# Selected configuration interaction with a rigorous bound on everything left out: 5 electrons in 5 orbitals of NiCO⁺ with its Ni–C bond stretched to 2.10 Å

NiCO⁺, with its Ni–C bond stretched from 1.76 to 2.10 Å. It lies along z. Bond lengths in Å: C–O 1.15. We keep 5 electrons in 5 localized ROHF/def2-SVP orbitals of the quartet, and freeze the other 36. Filled in the mean field: 1 = πy(C–O). Half filled: 2 = dxy(Ni), 3 = dz²(Ni), 4 = s(Ni). Empty: 5 = πy*(C–O). The exchange integrals (pq|pq) listed below are rounded up, to keep the repulsion positive.

H = Σ h_pq E_pq + ½ Σ (pq|rs) (E_pq E_rs − δ_qr E_ps), where E_pq = a†_p↑ a_q↑ + a†_p↓ a_q↓. It is defined by these rounded integrals, in units of 5 millihartree, with h_pq = h_qp and (pq|rs) = (qp|rs) = (rs|pq). Any others are zero.
h11 = −406, h22 = −543, h33 = −538, h44 = −330, h55 = −326, h15 = 4, h34 = −27
(11|11) = 127, (11|22) = 36, (11|33) = 37, (11|44) = 32, (11|55) = 107, (22|22) = 209, (22|33) = 187, (22|44) = 84, (22|55) = 45, (33|33) = 201, (33|44) = 84, (33|55) = 46, (44|44) = 69, (44|55) = 38, (55|55) = 114
(15|15) = 30, (23|23) = 10, (24|24) = 2, (34|34) = 4, (45|45) = 1
(11|15) = −22, (11|34) = 1, (22|15) = 7, (22|34) = 15, (33|15) = 7, (33|34) = 17, (44|15) = 5, (44|34) = 3, (55|15) = 3, (55|34) = 2
(23|24) = 1

Proved bounds are rounded outwards, and the gaps between them come from the printed numbers. Means, estimates and other approximate numbers below are rounded one at a time, so a list of them can miss its exact total in the last digit, and one that shows as zero may just be small.

Let E be the lowest energy of 5 electrons with total spin 3/2. Diagonalizing H among a few configurations gives an upper bound, and second-order perturbation theory estimates what the others add. The aim is to turn that estimate into a lower bound, without using any matrix element between two of the others. Write n1 = E_11, T12 = E_12 + E_21 and so on.

## A cheap bound that depends only on the occupations

Let δn = n − (2, 1, 1, 1, 0), and let X_pq be δn_p for p = q and T_pq for p < q. Let W = ½ Σ (pq|rs) X_pq X_rs, summed over p ≤ q and r ≤ s. Then H − W is a one-electron operator, which is h plus the mean field's Hartree potential, less its Hartree energy and the self-interaction ½ Σ (pr|rq) E_pq:
H − W = −1577.5 − 125.5 δn1 − 101.5 δn2 − 99.5 δn3 − 67 δn4 − 55.5 δn5 − 11.5 T15 − 0.5 T34
Completing the square on each T in W leaves a screened repulsion between the δn alone. Rounded, with its diagonal lowered until an exact Cholesky factorization shows that W − W′ is a sum of squares, it is
W′ = 55 δn1² + 75 δn2² + 63 δn3² + 32.5 δn4² + 56 δn5² + 37 δn1 δn2 + 38 δn1 δn3 + 35 δn1 δn4 + 109 δn1 δn5 + 122 δn2 δn3 + 72 δn2 δn4 + 37 δn2 δn5 + 70 δn3 δn4 + 37 δn3 δn5 + 36 δn4 δn5
Squaring a_p ± a_q and its adjoint shows that ±T_pq is at most n_p + n_q, at most 4 − n_p − n_q, and so at most 2. Bound each T in H − W by the first of these if the mean field puts fewer than two electrons in p and q, by the second if it puts more, and otherwise by 2. Then H ≥ M, where
M = −1601.5 − 125.5 δn1 − 101.5 δn2 − 99.5 δn3 − 67 δn4 − 55.5 δn5 + W′

From here on, write the occupations in a row, and measure energies from that of the mean-field determinant 21110, which is −1547. M is −54.5 there, so it is a poor bound by itself. But it is positive for most occupations, and only one of the 21 ways to occupy the orbitals with this spin has M ≤ 0:
21110: −54.5

## Completing the square on the coupling

Let P project on some chosen occupations, with all their spin couplings, and Q on the rest. Take an energy L below the M of all the rest, and let D = Q (M − L) Q and C = Q H P. Then
H − L = (D + C)† D⁻¹ (D + C) + Q (H − M) Q + [P (H − L) P − C† D⁻¹ C].
The first two terms are nonnegative, so E ≥ L whenever the small matrix in brackets is. That matrix is second-order perturbation theory, with M in its denominators in place of the true energies. In each round below, the matrix in brackets was checked to be positive in exact arithmetic, and the upper bound, which is the lowest eigenvalue of PHP rounded up, was checked too. We stop if the two bounds differ by less than 1 millihartree plus 12% of the upper bound's size. Start with P as the occupations just listed.

## Round 1

P has one state. The upper bound is 0.00, and the highest L that works is −8.87. The lowest eigenvector x of the matrix in brackets has its main weights of about 1.00 on 21110.
For the main occupations outside P, the table shows the length v of the part of Hx that has them, the mean energy H̄ of that part, and how much it lowers the energy of x in perturbation theory and in the bound. The table has up to ten of them, those for which its last column is largest.

| occupations | v | H̄ | M | v²/(H̄ − L) | v²/(M − L) |
| --- | --- | --- | --- | --- | --- |
| 11111 | 1.41 | 113.5 | 17.5 | 0.02 | 0.08 |
| 01112 | 30.00 | 194.0 | 93.5 | 4.44 | 8.79 |

Summed over everything outside P, with unrounded values, the energy of x is lowered by about 4.45 in perturbation theory and by 8.87 in the bound.
In the table, the difference is largest for 01112, so move that into P.

## Round 2

P has two states. The upper bound is −4.53, and the highest L that works is −5.55. The lowest eigenvector x of the matrix in brackets has its main weights of about 0.96 on 21110 and 0.04 on 01112.

| occupations | v | H̄ | M | v²/(H̄ − L) | v²/(M − L) |
| --- | --- | --- | --- | --- | --- |
| 11111 | 5.72 | 113.5 | 17.5 | 0.27 | 1.42 |

Summed over everything outside P, with unrounded values, the energy of x is lowered by about 0.27 in perturbation theory and by 1.42 in the bound.
In the table, the difference is largest for 11111, so move that into P.

## Round 3

P has six states. The upper bound is −4.68, and the highest L that works is −4.69. The lowest eigenvector x of the matrix in brackets has its main weights of about 0.97 on 21110 and 0.02 on 01112.

Summed over everything outside P, with unrounded values, the energy of x is lowered by about 0.00 in perturbation theory and by 0.00 in the bound.
The two bounds are now close, so stop here.

## Result

So −1551.69 ≤ E ≤ −1551.68 is proved for this Hamiltonian. The window is 0.01 wide (about 0.050 millihartree), against the 4.68 by which the upper bound lies below the mean-field determinant. Diagonalizing in floating point gives E ≈ −1551.68, which isn't part of the proof.

# The same method for 5 electrons in 5 orbitals of NiCO⁺ with its Ni–C bond stretched to 3.05 Å

NiCO⁺, with its Ni–C bond stretched from 1.76 to 3.05 Å. It lies along z. Bond lengths in Å: C–O 1.15. We keep 5 electrons in 5 localized ROHF/def2-SVP orbitals of the quartet, and freeze the other 36. Filled in the mean field: 1 = πy(C–O). Half filled: 2 = dxy(Ni), 3 = dz²(Ni), 4 = s(Ni). Empty: 5 = πy*(C–O). The exchange integrals (pq|pq) listed below are rounded up, to keep the repulsion positive.

H = Σ h_pq E_pq + ½ Σ (pq|rs) (E_pq E_rs − δ_qr E_ps), where E_pq = a†_p↑ a_q↑ + a†_p↓ a_q↓. It is defined by these rounded integrals, in units of 5 millihartree, with h_pq = h_qp and (pq|rs) = (qp|rs) = (rs|pq). Any others are zero.
h11 = −368, h22 = −532, h33 = −532, h44 = −330, h55 = −275, h15 = 12, h34 = −6
(11|11) = 128, (11|22) = 27, (11|33) = 27, (11|44) = 27, (11|55) = 105, (22|22) = 209, (22|33) = 190, (22|44) = 84, (22|55) = 32, (33|33) = 208, (33|44) = 84, (33|55) = 33, (44|44) = 66, (44|55) = 32, (55|55) = 114
(15|15) = 29, (23|23) = 10, (24|24) = 2, (34|34) = 2
(11|15) = −23, (22|15) = 4, (22|34) = 3, (33|15) = 4, (33|34) = 4, (44|15) = 4, (44|34) = 1, (55|15) = 4, (55|34) = 1

Let E be the lowest energy of 5 electrons with total spin 3/2.

## A cheap bound that depends only on the occupations

Let δn = n − (2, 1, 1, 1, 0), and let X_pq be δn_p for p = q and T_pq for p < q. Let W = ½ Σ (pq|rs) X_pq X_rs, summed over p ≤ q and r ≤ s. Then H − W is a one-electron operator, which is h plus the mean field's Hartree potential, less its Hartree energy and the self-interaction ½ Σ (pr|rq) E_pq:
H − W = −1525 − 109.5 δn1 − 105.5 δn2 − 106 δn3 − 77 δn4 − 39.5 δn5 − 12.5 T15 − 0.5 T34
Completing the square on each T in W leaves a screened repulsion between the δn alone. Rounded, with its diagonal lowered until an exact Cholesky factorization shows that W − W′ is a sum of squares, it is
W′ = 54.5 δn1² + 101.5 δn2² + 99 δn3² + 32 δn4² + 56 δn5² + 30 δn1 δn2 + 30 δn1 δn3 + 30 δn1 δn4 + 108 δn1 δn5 + 183 δn2 δn3 + 82 δn2 δn4 + 30 δn2 δn5 + 81 δn3 δn4 + 30 δn3 δn5 + 31 δn4 δn5
Squaring a_p ± a_q and its adjoint shows that ±T_pq is at most n_p + n_q, at most 4 − n_p − n_q, and so at most 2. Bound each T in H − W by the first of these if the mean field puts fewer than two electrons in p and q, by the second if it puts more, and otherwise by 2. Then H ≥ M, where
M = −1551 − 109.5 δn1 − 105.5 δn2 − 106 δn3 − 77 δn4 − 39.5 δn5 + W′

From here on, write the occupations in a row, and measure energies from that of the mean-field determinant 21110, which is −1496. M is −55 there, so it is a poor bound by itself. But it is positive for most occupations, and only one of the 21 ways to occupy the orbitals with this spin has M ≤ 0:
21110: −55

## Completing the square on the coupling

In each round below, the matrix in brackets was checked to be positive in exact arithmetic, and the upper bound, which is the lowest eigenvalue of PHP rounded up, was checked too. Start with P as the occupations just listed.

## Round 1

P has one state. The upper bound is 0.00, and the highest L that works is −8.23. The lowest eigenvector x of the matrix in brackets has its main weights of about 1.00 on 21110.

| occupations | v | H̄ | M | v²/(H̄ − L) | v²/(M − L) |
| --- | --- | --- | --- | --- | --- |
| 11111 | 1.41 | 115.0 | 17.5 | 0.02 | 0.08 |
| 01112 | 29.00 | 204.0 | 95 | 3.96 | 8.15 |

Summed over everything outside P, with unrounded values, the energy of x is lowered by about 3.98 in perturbation theory and by 8.22 in the bound.
In the table, the difference is largest for 01112, so move that into P.

## Round 2

P has two states. The upper bound is −4.04, and the highest L that works is −5.13. The lowest eigenvector x of the matrix in brackets has its main weights of about 0.97 on 21110 and 0.03 on 01112.

| occupations | v | H̄ | M | v²/(H̄ − L) | v²/(M − L) |
| --- | --- | --- | --- | --- | --- |
| 11111 | 5.99 | 115.0 | 17.5 | 0.30 | 1.59 |

Summed over everything outside P, with unrounded values, the energy of x is lowered by about 0.30 in perturbation theory and by 1.59 in the bound.
In the table, the difference is largest for 11111, so move that into P.

## Round 3

P has six states. The upper bound is −4.19, and the highest L that works is −4.20. The lowest eigenvector x of the matrix in brackets has its main weights of about 0.98 on 21110 and 0.02 on 01112.

Summed over everything outside P, with unrounded values, the energy of x is lowered by about 0.00 in perturbation theory and by 0.00 in the bound.
The two bounds are now close, so stop here.

## Result

So −1500.20 ≤ E ≤ −1500.19 is proved for this Hamiltonian. The window is 0.01 wide (about 0.050 millihartree), against the 4.19 by which the upper bound lies below the mean-field determinant. Diagonalizing in floating point gives E ≈ −1500.19, which isn't part of the proof.

# The same method for 5 electrons in 5 orbitals of NiCO⁺ with its Ni–C bond stretched to 4.60 Å

NiCO⁺, with its Ni–C bond stretched from 1.76 to 4.60 Å. It lies along z. Bond lengths in Å: C–O 1.15. We keep 5 electrons in 5 localized ROHF/def2-SVP orbitals of the quartet, and freeze the other 36. Filled in the mean field: 1 = πy(C–O). Half filled: 2 = dxy(Ni), 3 = dz²(Ni), 4 = s(Ni). Empty: 5 = πy*(C–O). The exchange integrals (pq|pq) listed below are rounded up, to keep the repulsion positive.

H = Σ h_pq E_pq + ½ Σ (pq|rs) (E_pq E_rs − δ_qr E_ps), where E_pq = a†_p↑ a_q↑ + a†_p↓ a_q↓. It is defined by these rounded integrals, in units of 5 millihartree, with h_pq = h_qp and (pq|rs) = (qp|rs) = (rs|pq). Any others are zero.
h11 = −335, h22 = −521, h33 = −521, h44 = −320, h55 = −230, h15 = 17
(11|11) = 129, (11|22) = 19, (11|33) = 19, (11|44) = 19, (11|55) = 105, (22|22) = 209, (22|33) = 190, (22|44) = 85, (22|55) = 22, (33|33) = 209, (33|44) = 85, (33|55) = 22, (44|44) = 66, (44|55) = 22, (55|55) = 114
(15|15) = 28, (23|23) = 10, (24|24) = 2, (34|34) = 2
(11|15) = −23, (22|15) = 2, (33|15) = 2, (44|15) = 2, (55|15) = 5

Let E be the lowest energy of 5 electrons with total spin 3/2.

## A cheap bound that depends only on the occupations

Let δn = n − (2, 1, 1, 1, 0), and let X_pq be δn_p for p = q and T_pq for p < q. Let W = ½ Σ (pq|rs) X_pq X_rs, summed over p ≤ q and r ≤ s. Then H − W is a one-electron operator, which is h plus the mean field's Hartree potential, less its Hartree energy and the self-interaction ½ Σ (pr|rq) E_pq:
H − W = −1471 − 98.5 δn1 − 109.5 δn2 − 109.5 δn3 − 81 δn4 − 25 δn5 − 14 T15
Completing the square on each T in W leaves a screened repulsion between the δn alone. Rounded, with its diagonal lowered until an exact Cholesky factorization shows that W − W′ is a sum of squares, it is
W′ = 54 δn1² + 103.5 δn2² + 103.5 δn3² + 32 δn4² + 55.5 δn5² + 21 δn1 δn2 + 21 δn1 δn3 + 21 δn1 δn4 + 109 δn1 δn5 + 190 δn2 δn3 + 85 δn2 δn4 + 22 δn2 δn5 + 85 δn3 δn4 + 22 δn3 δn5 + 22 δn4 δn5
Squaring a_p ± a_q and its adjoint shows that ±T_pq is at most n_p + n_q, at most 4 − n_p − n_q, and so at most 2. Bound each T in H − W by the first of these if the mean field puts fewer than two electrons in p and q, by the second if it puts more, and otherwise by 2. Then H ≥ M, where
M = −1499 − 98.5 δn1 − 109.5 δn2 − 109.5 δn3 − 81 δn4 − 25 δn5 + W′

From here on, write the occupations in a row, and measure energies from that of the mean-field determinant 21110, which is −1443. M is −56 there, so it is a poor bound by itself. But it is positive for most occupations, and only one of the 21 ways to occupy the orbitals with this spin has M ≤ 0:
21110: −56

## Completing the square on the coupling

In each round below, the matrix in brackets was checked to be positive in exact arithmetic, and the upper bound, which is the lowest eigenvalue of PHP rounded up, was checked too. Start with P as the occupations just listed.

## Round 1

P has one state. The upper bound is 0.00, and the highest L that works is −7.78. The lowest eigenvector x of the matrix in brackets has its main weights of about 1.00 on 21110.

| occupations | v | H̄ | M | v²/(H̄ − L) | v²/(M − L) |
| --- | --- | --- | --- | --- | --- |
| 01112 | 28.00 | 213.0 | 93 | 3.55 | 7.78 |

Summed over everything outside P, with unrounded values, the energy of x is lowered by about 3.55 in perturbation theory and by 7.78 in the bound.
In the table, the difference is largest for 01112, so move that into P.

## Round 2

P has two states. The upper bound is −3.61, and the highest L that works is −5.21. The lowest eigenvector x of the matrix in brackets has its main weights of about 0.97 on 21110 and 0.03 on 01112.

| occupations | v | H̄ | M | v²/(H̄ − L) | v²/(M − L) |
| --- | --- | --- | --- | --- | --- |
| 11111 | 7.24 | 118.0 | 18 | 0.43 | 2.26 |

Summed over everything outside P, with unrounded values, the energy of x is lowered by about 0.42 in perturbation theory and by 2.26 in the bound.
In the table, the difference is largest for 11111, so move that into P.

## Round 3

P has six states. The upper bound is −3.84, and the highest L that works is −3.85. The lowest eigenvector x of the matrix in brackets has its main weights of about 0.98 on 21110 and 0.02 on 01112.

Summed over everything outside P, with unrounded values, the energy of x is lowered by about 0.00 in perturbation theory and by 0.00 in the bound.
The two bounds are now close, so stop here.

## Result

So −1446.85 ≤ E ≤ −1446.84 is proved for this Hamiltonian. The window is 0.01 wide (about 0.050 millihartree), against the 3.84 by which the upper bound lies below the mean-field determinant. Diagonalizing in floating point gives E ≈ −1446.84, which isn't part of the proof.

# The same method for 5 electrons in 5 orbitals of the radical [CH2]C(=C)C with its C2–C4 bond stretched to 3.15 Å

The radical C₄H₇ (SMILES [CH2]C(=C)C, with its heavy atoms numbered from the left), with its C2–C4 bond stretched from 1.51 to 3.15 Å. Bond lengths in Å: C1–C2, C2–C3 1.38. We keep 5 electrons in 5 localized ROHF/cc-pVDZ orbitals of the doublet, and freeze the other 26. Filled in the mean field: 1 = σ(C1–C2), 2 = π(C1–C2–C3). Half filled: 3 = p(C1) − p(C3). Empty: 4 = π*(C1–C2–C3), 5 = σ*(C1–C2). The exchange integrals (pq|pq) listed below are rounded up, to keep the repulsion positive.

H = Σ h_pq E_pq + ½ Σ (pq|rs) (E_pq E_rs − δ_qr E_ps), where E_pq = a†_p↑ a_q↑ + a†_p↓ a_q↓. It is defined by these rounded integrals, in millihartree, with h_pq = h_qp and (pq|rs) = (qp|rs) = (rs|pq). Any others are zero.
h11 = −2820, h22 = −1965, h33 = −1613, h44 = −1647, h55 = −1591, h15 = 52, h23 = −157, h24 = 185, h34 = −135
(11|11) = 752, (11|22) = 447, (11|33) = 373, (11|44) = 466, (11|55) = 675, (22|22) = 402, (22|33) = 349, (22|44) = 417, (22|55) = 435, (33|33) = 373, (33|44) = 360, (33|55) = 373, (44|44) = 458, (44|55) = 470, (55|55) = 662
(12|12) = 46, (13|13) = 22, (14|14) = 24, (15|15) = 145, (23|23) = 98, (24|24) = 96, (25|25) = 20, (34|34) = 92, (35|35) = 15, (45|45) = 34
(11|15) = −13, (11|23) = 92, (11|24) = −69, (11|34) = 68, (22|15) = −34, (22|24) = −50, (33|15) = 29, (33|24) = 33, (44|15) = −48, (44|24) = −63, (55|15) = −5, (55|23) = 84, (55|24) = −63, (55|34) = 74
(12|13) = 27, (12|14) = −15, (12|25) = −7, (12|35) = 13, (12|45) = 35, (13|25) = 6, (13|35) = 15, (13|45) = 20, (14|25) = 20, (14|35) = 8, (14|45) = −14, (15|23) = 45, (15|24) = 75, (15|34) = 48, (23|34) = 88, (25|35) = 10, (25|45) = −9, (35|45) = 11

Let E be the lowest energy of 5 electrons with total spin 1/2.

## A cheap bound that depends only on the occupations

Let δn = n − (2, 2, 1, 0, 0), and let X_pq be δn_p for p = q and T_pq for p < q. Let W = ½ Σ (pq|rs) X_pq X_rs, summed over p ≤ q and r ≤ s. Then H − W is a one-electron operator, which is h plus the mean field's Hartree potential, less its Hartree energy and the self-interaction ½ Σ (pr|rq) E_pq:
H − W = −7407.5 − 543.5 δn1 − 249 δn2 − 96 δn3 + 127 δn4 + 564 δn5 − T15 + 8.5 T23 + 4.5 T24 − 4.5 T34
Completing the square on each T in W leaves a screened repulsion between the δn alone. Rounded, with its diagonal lowered until an exact Cholesky factorization shows that W − W′ is a sum of squares, it is
W′ = 298.5 δn1² + 187 δn2² + 179.5 δn3² + 207.5 δn4² + 273 δn5² + 410 δn1 δn2 + 396 δn1 δn3 + 421 δn1 δn4 + 548 δn1 δn5 + 366 δn2 δn3 + 384 δn2 δn4 + 402 δn2 δn5 + 382 δn3 δn4 + 394 δn3 δn5 + 429 δn4 δn5
Squaring a_p ± a_q and its adjoint shows that ±T_pq is at most n_p + n_q, at most 4 − n_p − n_q, and so at most 2. Bound each T in H − W by the first of these if the mean field puts fewer than two electrons in p and q, by the second if it puts more, and otherwise by 2. Then H ≥ M, where
M = −7431.5 − 543.5 δn1 − 240.5 δn2 − 92 δn3 + 122.5 δn4 + 564 δn5 + W′

From here on, write the occupations in a row, and measure energies from that of the mean-field determinant 22100, which is −7009. M is −422.5 there, so it is a poor bound by itself. But it is positive for most occupations, and only four of the 51 ways to occupy the orbitals with this spin have M ≤ 0:
22100: −422.5, 22010: −203, 21200: −273.5, 21110: −49

## Completing the square on the coupling

In each round below, the matrix in brackets was checked to be positive in exact arithmetic, and the upper bound, which is the lowest eigenvalue of PHP rounded up, was checked too. Start with P as the occupations just listed.

## Round 1

P has five states. The upper bound is −22.2, and the highest L that works is −87.1. The lowest eigenvector x of the matrix in brackets has its main weights of about 0.94 on 22100 and 0.05 on 21110.

| occupations | v | H̄ | M | v²/(H̄ − L) | v²/(M − L) |
| --- | --- | --- | --- | --- | --- |
| 21020 | 11.0 | 722 | 185.5 | 0.1 | 0.4 |
| 20210 | 10.3 | 605 | 106 | 0.2 | 0.5 |
| 20120 | 117.6 | 840 | 345.5 | 14.9 | 32.0 |
| 12101 | 22.7 | 1052 | 708.5 | 0.5 | 0.6 |
| 12011 | 53.4 | 1577 | 938 | 1.7 | 2.8 |
| 11201 | 48.9 | 1504 | 863.5 | 1.5 | 2.5 |
| 11111 | 138.2 | 1788 | 1098 | 10.2 | 16.1 |
| 11021 | 24.7 | 2020 | 1342.5 | 0.3 | 0.4 |
| 02102 | 140.3 | 2379 | 1886.5 | 8.0 | 10.0 |
| 01112 | 33.0 | 2875 | 2292 | 0.4 | 0.5 |

Summed over everything outside P, with unrounded values, the energy of x is lowered by about 38.7 in perturbation theory and by 67.2 in the bound.
In the table, the difference is largest for 20120 and 11111, so move those into P.

## Round 2

P has eleven states. The upper bound is −45.7, and the highest L that works is −62.6. The lowest eigenvector x of the matrix in brackets has its main weights of about 0.93 on 22100 and 0.04 on 21110.

| occupations | v | H̄ | M | v²/(H̄ − L) | v²/(M − L) |
| --- | --- | --- | --- | --- | --- |
| 21020 | 7.3 | 722 | 185.5 | 0.1 | 0.2 |
| 20210 | 6.7 | 605 | 106 | 0.1 | 0.3 |
| 20102 | 20.0 | 1853 | 1418.5 | 0.2 | 0.3 |
| 12101 | 24.0 | 1053 | 708.5 | 0.5 | 0.7 |
| 12011 | 52.5 | 1580 | 938 | 1.7 | 2.8 |
| 11201 | 48.8 | 1505 | 863.5 | 1.5 | 2.6 |
| 02120 | 21.4 | 1736 | 1249.5 | 0.3 | 0.3 |
| 02102 | 135.2 | 2379 | 1886.5 | 7.5 | 9.4 |
| 01112 | 30.4 | 2876 | 2292 | 0.3 | 0.4 |
| 00122 | 26.3 | 3211 | 2718.5 | 0.2 | 0.2 |

Summed over everything outside P, with unrounded values, the energy of x is lowered by about 12.7 in perturbation theory and by 17.7 in the bound.
In the table, the difference is largest for 12011, 11201 and 02102, so move those into P.

## Round 3

P has 16 states. The upper bound is −55.6, and the highest L that works is −58.6. The lowest eigenvector x of the matrix in brackets has its main weights of about 0.93 on 22100, 0.05 on 21110 and 0.02 on 20120.

Summed over everything outside P, with unrounded values, the energy of x is lowered by about 2.2 in perturbation theory and by 2.9 in the bound.
The two bounds are now close, so stop here.

## Result

So −7067.6 ≤ E ≤ −7064.6 is proved for this Hamiltonian. The window is 3.0 millihartree wide, against the 55.6 by which the upper bound lies below the mean-field determinant. Diagonalizing in floating point gives E ≈ −7066.9, which isn't part of the proof.